14 quantum particles joined as a ladder with seven rungs: bounds from springs

14 distinguishable particles of mass 1 move in the three-dimensional continuum at zero total momentum. They are bonded along 1–2, 1–8, 2–3, 2–9, 3–4, 3–10, 4–5, 4–11, 5–6, 5–12, 6–7, 6–13, 7–14, 8–9, 9–10, 10–11, 11–12, 12–13, 13–14, and H = Σpᵢ²/2mᵢ + Σ_bonds v(r), with ħ = 1. Bound the ground-state energy E for v = −1/r and v = r.

Bounds are rounded outwards (lower ones down, upper ones up), and the constants in their formulas in the safe direction. Percentages come from the printed numbers.

If the kinetic energy is at least Σap², with each p conjugate to its bond, then E is at least the sum of the lowest levels e(a) of ap² + v. The naive split divides each particle's 1/2m equally among its bonds. Any springs kr²/2 on the bonds give a split that wastes nothing: if their ground state has ⟨r²⟩ = (3/2)D on a bond, then a = kD²/2 and p = Σₗ⟨rₗ·r⟩pₗ/⟨r²⟩ (optimized Hall–Post). In the tables D, a and e are rounded down in turn, and sums count each bond of a row. For k = 1 the normal modes' z = ω² are 0.198, 0.753, 1.55, 2, 2.20, 2.45, 2.75, 3.25, 3.55, 3.80, 4.45, 5.25, 5.80, so Σω = ΣD ≈ 21.12.
bonds | naive a | D | a
1–2, 6–7, 8–9, 13–14 | 1/4 + 1/6 = 5/12 | 1.15807 | 0.67056
1–8, 7–14 | 1/4 + 1/4 = 1/2 | 1.19726 | 0.71671
2–3, 5–6, 9–10, 12–13 | 1/6 + 1/6 = 1/3 | 1.10418 | 0.60960
2–9, 6–13 | 1/6 + 1/6 = 1/3 | 1.06107 | 0.56293
3–4, 4–5, 10–11, 11–12 | 1/6 + 1/6 = 1/3 | 1.09849 | 0.60334
3–10, 5–12 | 1/6 + 1/6 = 1/3 | 1.05501 | 0.55652
4–11 | 1/6 + 1/6 = 1/3 | 1.05469 | 0.55618

For v = −1/r, scaling gives e(a) = −0.25/a. The best springs obey k ∝ 1/D^(3/2), solved by iteration (0.2 s) and rounded.
bond | naive e | e at k = 1 | tuned k | D | a | e
1–2 (×4) | −0.6000 | −0.3729 | 0.68 | 1.3907 | 0.6575 | −0.3803
1–8 (×2) | −0.5000 | −0.3489 | 0.6 | 1.5076 | 0.6818 | −0.3667
2–3 (×4) | −0.7500 | −0.4102 | 0.86 | 1.1870 | 0.6058 | −0.4127
2–9 (×2) | −0.7500 | −0.4442 | 0.9 | 1.1533 | 0.5985 | −0.4178
3–4 (×4) | −0.7500 | −0.4144 | 0.91 | 1.1455 | 0.5970 | −0.4188
3–10 (×2) | −0.7500 | −0.4493 | 0.98 | 1.0879 | 0.5799 | −0.4312
4–11 | −0.7500 | −0.4495 | 1 | 1.0745 | 0.5772 | −0.4332
Summing over bonds gives E ≥ −13.1500 (naive), −7.7243 (k = 1) and −7.7118 (tuned k). Parabolas α + 0.057 kr²/2 that touch v lie above it, so envelope theory gives Σα + (3/2)Σω ≤ −10.2766 + 28.6922 × √0.057, and E ≤ −3.4264. A Gaussian with variances sD has ⟨H⟩ ≤ 7.1731/s − 13.702/√s, so E ≤ −6.5433 at s = 1.1. Write it as exp(−ρ²/4s). Any function of this hyperradius ρ sees at most −0.73571∇² − 83.910/ρ in 39 dimensions, the operator that reproduces those terms, so E ≤ −6.6275.
Thus −7.7118 ≤ E ≤ −6.6275. Relative to the best upper bound, the three splits fall short by 98%, 17% and 16%, and the envelope misses by 48%. Tuning the springs closes 1% of the gap left at k = 1.

For v = r, scaling gives e(a) ≥ 2.3381 a^(1/3). The best springs obey k ∝ 1/√D, solved by iteration (0.2 s) and rounded.
bond | naive e | e at k = 1 | tuned k | D | a | e
1–2 (×4) | 1.746 | 2.04648 | 0.94 | 1.19249 | 0.66835 | 2.04423
1–8 (×2) | 1.855 | 2.09239 | 0.92 | 1.24308 | 0.71081 | 2.08664
2–3 (×4) | 1.621 | 1.98249 | 0.97 | 1.11928 | 0.60760 | 1.98032
2–9 (×2) | 1.621 | 1.93055 | 0.99 | 1.07433 | 0.57132 | 1.94009
3–4 (×4) | 1.621 | 1.97568 | 0.98 | 1.10808 | 0.60164 | 1.97382
3–10 (×2) | 1.621 | 1.92319 | 1 | 1.06036 | 0.56218 | 1.92969
4–11 | 1.621 | 1.92280 | 1 | 1.05883 | 0.56056 | 1.92783
Summing over bonds gives E ≥ 31.767 (naive), 37.83366 (k = 1) and 37.83415 (tuned k). Parabolas α + 0.736 kr²/2 that touch v lie above it, so envelope theory gives Σα + (3/2)Σω ≤ 13.353 + 31.147 × √0.736, and E ≤ 40.075. A Gaussian with variances sD has ⟨H⟩ ≤ 7.7867/s + 32.238 √s, so E ≤ 37.943 at s = 0.616. Functions of its hyperradius see at most −0.79864∇² + 5.1955 ρ in 39 dimensions, so E ≤ 37.933.
Thus 37.83415 ≤ E ≤ 37.933. Relative to the best upper bound, the three splits fall short by 16%, 0.26% and 0.26%, and the envelope misses by 5.6%. Tuning the springs closes under 1% of the gap left at k = 1.